Weighted cluster bounds for the attractive Hubbard model on the square lattice of plaquettes at n = 1

Spin-½ electrons move on an infinite two-dimensional lattice with sites A, B, C and D in each cell. Each cell's bonds, with the far end's cell offset in brackets, are of two types:
  α (in plaquettes): A–B, A–C, B–D, C–D, with t = 1
  β (between plaquettes): B–A(1,0), D–C(1,0), C–A(0,1), D–B(0,1), with t = 0.7
Each site has four bonds.

  H = −Σ_bonds t T_ij + Σ_sites (U/2) q_i²,

with T_ij = Σ_σ (c†_iσ c_jσ + h.c.) and q_i = n_i − 1. Here U = −4. There is n = 1 electron per site, and e is the ground-state energy per site. How well do clusters of 2 to 8 sites, and stars, bound e from below?

Bounds are rounded outwards (lower ones down, upper ones up), and levels are rounded down unless marked “about”. Unless stated otherwise, gaps and percentages come from the printed numbers.

Single bonds. Sharing each site's terms equally among its bonds writes H as a sum of two-site operators h.
  α, 4 per cell: h = −T_12 − 0.5(q_1² + q_2²). Its covalent and even ionic singlets form [[0, −2], [−2, −1]]. With N = 0 to 4 electrons the lowest levels are −1, −1.5, −0.5 − 0.5√17 ≥ −2.5616, −1.5 and −1.
  β, 4 per cell: h = −0.7 T_12 − 0.5(q_1² + q_2²). Its covalent and even ionic singlets form [[0, −1.4], [−1.4, −1]]. The levels are −1, −1.2, −0.5 − 0.1√221 ≥ −1.9867, −1.2 and −1.
The minima add, so e ≥ [4 × (−2.5616) + 4 × (−1.9867)]/4 = −4.5483.

Stars. Give each site its own terms and half of each of its bonds. Its neighbours then enter through a single orbital 2, with hopping ½√(Σt²).
  Σt² = 2 × 1² + 2 × 0.7², so h = −√0.745 T_12 − 2 q_1², with lowest levels −2, −1 − 0.05√698 ≥ −2.3210, −1 − 0.1√398 ≥ −2.9950, −1 − 0.05√698 ≥ −2.3210 and −2 for N = 0 to 4.
So e ≥ 4 × (−2.9950)/4 = −2.9950.

Upper bounds come from trial states. Uncorrelated sites, filled at random so as to minimize just the on-site terms, have energy −2. A Hartree–Fock state (densities that differ by up to 1.50 on equivalent sites) gives e ≤ −2.6222. Separate strips holding 7/8 of the bonds, in matrix-product states of bond dimension 120, give e ≤ −2.6305. A gap is the distance from a lower bound to −2.6305, relative to the energy −2 + 2.6305 = 0.6305 gained over the uncorrelated sites.

Anderson's clusters. Averaging a ground state over the lattice's symmetries keeps its energy and gives equivalent terms equal means. All sites are equivalent. So if a cluster operator h has the same total coefficient, for each type of term, as one cell of H, then 4e = ⟨h⟩, which is at least the lowest level λ of h over all sectors of particle number and Sᶻ. Particle–hole symmetry makes a chemical potential unnecessary. A cluster's means refer to the lowest state of h, or to a mixture if there are several. The table gives the lower bound on e when each total is shared equally, and when the shares are optimized. Sites are named by position, so B10 is site B of cell (1,0).
row | sites | shape | bonds | largest sector | equal weights | optimized | gap | seconds
(a) | B00 D00 A10 | path | 1α 1β | 9 | −3.7514 | −3.6258 | 158% | <0.1
(b) | B00 D00 A10 C10 | 4-ring | 2α 2β | 36 | −3.2741 | −3.2741 | 102% | <0.1
(c) | A00 B00 D00 A10 | star | 2α 1β | 36 | −3.4239 | −3.2244 | 94% | <0.1
(d) | A00 B00 C00 D00 A01 | 4-ring, one dangling site | 4α 1β | 100 | −3.5120 | −3.2094 | 92% | 0.2
(e) | B00 C00 D00 B01 C10 | star | 2α 2β | 100 | −3.2499 | −2.9950 | 58% | <0.1
(f) | A00 B00 C00 D00 A01 B01 | two 4-rings | 5α 2β | 400 | −3.2272 | −3.0147 | 61% | 0.4
(g) | A00 B00 C00 D00 B01 C10 | 4-ring, two dangling sites | 4α 2β | 400 | −3.1782 | −2.9654 | 53% | 0.4
(h) | A00 B00 C00 D00 A01 B01 C01 | two 4-rings, one dangling site | 6α 2β | 1225 | −3.2529 | −2.9764 | 55% | 2
(i) | A00 B00 C00 D00 A01 B01 C10 | two 4-rings, one dangling site | 5α 3β | 1225 | −3.0983 | −2.9392 | 49% | 2
(j) | A00 B00 C00 D00 A01 B01 C01 D01 | three 4-rings | 8α 2β | 4900 | −3.3109 | −2.9512 | 51% | 4
(k) | B01 D01 C10 A11 B11 C11 D11 A12 | two 4-rings, two dangling sites | 5α 4β | 4900 | −3.1160 | −2.9104 | 44% | 9
With equal weights (d), (h), (j) and (k) each lose to some smaller cluster. Optimized, (e) with 5 sites beats every equal-weight row. At equal size, optimized (c) beats (b), (e) beats (d), (g) beats (f) and (k) beats (j) despite having fewer bonds.

Number the sites as listed, from 1. Row (a) has bonds α 12, β 13. Its optimized weights round to
  h = −4 T_12 − 2.8 T_13 − 6.68 q_1² − 1.6 q_2² + 0.28 q_3².
With 0, 1, 2, … electrons the lowest levels are about −8.00, −10.07, −14.503, −14.501, −14.503, −10.07, −8.00. The proved minimum gives e ≥ −14.5032/4 = −3.6258.

Row (e) has bonds α 13 23, β 34 35. Its optimized weights round to
  h = −4(T_13 + T_23)/2 − 2.8(T_34 + T_35)/2 − 0.02(q_1² + q_2²)/2 − 7.98 q_3².
The levels are about −8.00, −9.28, −11.980, −11.980, −11.980, −11.980, −11.980, −11.980, −11.980, −9.28, −8.00. The proved minimum gives e ≥ −11.9800/4 = −2.9950.

Row (g) has bonds α 12 13 24 34, β 45 46. Its optimized weights round to
  h = −0.61(T_12 + T_13)/2 − 3.39(T_24 + T_34)/2 − 2.8(T_45 + T_46)/2 − 0.46 q_1² − 0.71(q_2² + q_3²)/2 − 6.62 q_4² − 0.21(q_5² + q_6²)/2.
The levels are about −8.00, −9.08, −11.58, −11.59, −11.861, −11.80, −11.861, −11.80, −11.861, −11.59, −11.58, −9.08, −8.00. The proved minimum gives e ≥ −11.8613/4 ≥ −2.9654.

Row (i) has bonds α 12 13 24 34 56, β 35 46 47. In its certificate, h is the sum over rows of the coefficient times the average of the operators.
operators | equal share | mean at equal shares (uncertified) | optimized coefficient, rounded
T_ij on α bonds, total −4:
  T_12 | 1/5 | 1.22 | −0.28
  T_13 | 1/5 | 0.96 | −0.41
  T_24 | 1/5 | 0.74 | −1.16
  T_34 | 1/5 | 0.32 | −1.72
  T_56 | 1/5 | 0.97 | −0.43
T_ij on β bonds, total −2.8:
  T_35 | 1/3 | 1.21 | −0.55
  T_46 | 1/3 | 0.90 | −1.35
  T_47 | 1/3 | 1.32 | −0.9
q_i², total −8:
  q_1² | 1/7 | 0.72 | −0.28
  q_2² | 1/7 | 0.75 | −0.44
  q_3² | 1/7 | 0.71 | −1.37
  q_4² | 1/7 | 0.66 | −4.72
  q_5² | 1/7 | 0.71 | −0.53
  q_6² | 1/7 | 0.75 | −0.6
  q_7² | 1/7 | 0.78 | −0.06
The levels are about −8.00, −8.85, −11.05, −11.09, −11.45, −11.48, −11.757, −11.66, −11.757, −11.48, −11.45, −11.09, −11.05, −8.85, −8.00. The proved minimum gives e ≥ −11.7567/4 ≥ −2.9392. Equal weights let ⟨T_12⟩ exceed ⟨T_34⟩ by 0.90, and the optimum brings both to about 0.87.

Reweighting (i) gains 0.1591, or 34% of its gap at equal weights. By the unrounded bounds of separate runs, reweighting only T_ij gives 41% of that gain and only q_i² gives 15%.

The gap 0.3087 of (i) splits among the terms of H by the difference of their uncertified means:
term | coefficient per site | mean in the bound | in the best trial state | part of the gap
T_ij on α bonds | −1 | 0.8652 | 0.7652 | 0.100
T_ij on β bonds | −0.7 | 0.8895 | 0.3586 | 0.372
q_i² | −2 | 0.7256 | 0.8072 | −0.163

Result: −2.9104 ≤ e ≤ −2.6305, a gap of 44%. The lower bound comes from row (k), by a separate certificate that is not shown. The best mean-field energy found, −2.6222, is too high by 0.0083 to 0.2882.